Coupled CH₃ tops in dimethylstannane

In dimethylstannane (SMILES [CH3][SnH2][CH3]), top 1 is a CH₃ on Sn and top 2 a CH₃ on Sn. Let φᵢ be top i's angle from the potential's minimum, right-handed about the bond that points out to it. With pᵢ = −i∂/∂φᵢ, yᵢ = 1 − cos 3φᵢ and sᵢ = sin 3φᵢ, the model on the torus is, in cm⁻¹,

H = 5.51p₁² + 5.51p₂² − 0.37p₁p₂ + 108y₁ + 108y₂ + 5y₁y₂ − 2s₁s₂.

The potential was fitted to MP2/def2-TZVP energies of relaxed structures (rms error 1 cm⁻¹), and the kinetic terms come from the moments of inertia; the rounded numbers define H. Each pᵢ is conserved modulo 3. Let E(σ₁,σ₂) be the lowest level with pᵢ ≡ σᵢ, and bound E(0,0), E(1,0), E(1,1) and E(1,−1) well enough to order them. All claims are about this model, not about experiment.

Bounds, including derived ones and the separated tops' levels, are rounded outwards (lower ones down, upper ones up), unless marked ≈. The percentage comes from the printed numbers.

First separate the tops, using −0.37p₁p₂ ≥ −0.185(p₁² + p₂²), 5y₁y₂ ≥ 0 and −2s₁s₂ ≥ −(s₁² + s₂²). Then H ≥ h₁ + h₂, with h₁ = 5.325p₁² + 108y₁ − s₁² and h₂ the same for top 2. Plane waves with a bounded tail give their two lowest levels from below: h₁ has 47.242 and 136.439 for σ = 0, and 47.373 and 133.489 for σ = ±1. The sum of the two tops' lowest levels bounds a sector's lowest level. The smaller sum with one top excited, β, bounds its next level.

sector | separable bound | β
(0,0) | 94.484 | 183.681
(1,0) | 94.615 | 180.731
(1,1) | 94.746 | 180.862
(1,−1) | 94.746 | 180.862

Against the upper bound E(0,0) ≤ 96.9226779 found below, this is 2.44 too low (2.5% of E(0,0), in 300 ms), whereas the product state closest to the last Ritz vector below gives E(0,0) ≤ 96.9274, 0.0047 higher. Switching on one coupling at a time (uncertified), −0.37p₁p₂ moves the level by −0.012 and leaves a slack of 1.5; 5y₁y₂ moves the level by 0.30 and leaves a slack of 0.30; −2s₁s₂ moves the level by −0.0023 and leaves a slack of 0.66.

In waves with pᵢ = σᵢ + 3kᵢ, the diagonal is the kinetic energy plus 221, and the elements for a step in (p₁, p₂) are −56.5 for ±(3, 0), −56.5 for ±(0, 3), 1.75 for ±(3, 3) and 0.75 for ±(3, −3). Keep |kᵢ| ≤ M. The Ritz vector's mean and variance, evaluated exactly, go into Temple's inequality with β. In the table it first beats the separable bound at M = 2, where it is 97.125 − 99.447/(183.681 − 97.125) ≈ 95.98 for E(0,0). Differences between sectors are taken before the levels' bounds are rounded.

M | E(0,0) | E(1,0) − E(0,0) | E(1,1) − E(1,−1) | time
1 | [78, 106] | [−29, 29] | [−34, 34] | 6 ms
2 | [95.9, 97.2] | [−1.4, 1.5] | [−2.1, 2.1] | 20 ms
3 | [96.910, 96.925] | [0.119, 0.160] | [−0.038, 0.038] | 30 ms
4 | [96.922623, 96.922682] | [0.14399, 0.14420] | [−0.00039, 0.00004] | 50 ms
5 | [96.9226777, 96.9226779] | [0.14412, 0.14413] | [−0.00017682, −0.00017584] | 70 ms
6 | [96.9226778, 96.9226779] | [0.14412, 0.14413] | [−0.00017634, −0.00017633] | 100 ms

The sign of E(1,0) − E(0,0) is fixed at M = 3 and the sign of E(1,1) − E(1,−1) is fixed at M = 5. The last row's bounds also put E(1,1) − E(1,0) in [0.14411, 0.14412], so the order in dimethylstannane is E(0,0) < E(1,0) < E(1,1) < E(1,−1). The splitting E(1,0) − E(0,0) is 4.3206 to 4.3210 GHz. For independent tops the splittings would add; here the mean of E(1,±1) departs from that by an amount in [7.33×10⁻⁵, 7.34×10⁻⁵]. Alone, and uncertified, −0.37p₁p₂ would make E(1,1) − E(1,−1) equal to −0.00020, and −2s₁s₂ to 4.1×10⁻¹⁰.

Gaps and ratios use the printed bounds unless stated. Intermediate decimals and uncertified values are each rounded from full precision. The conclusions use the row M = 6.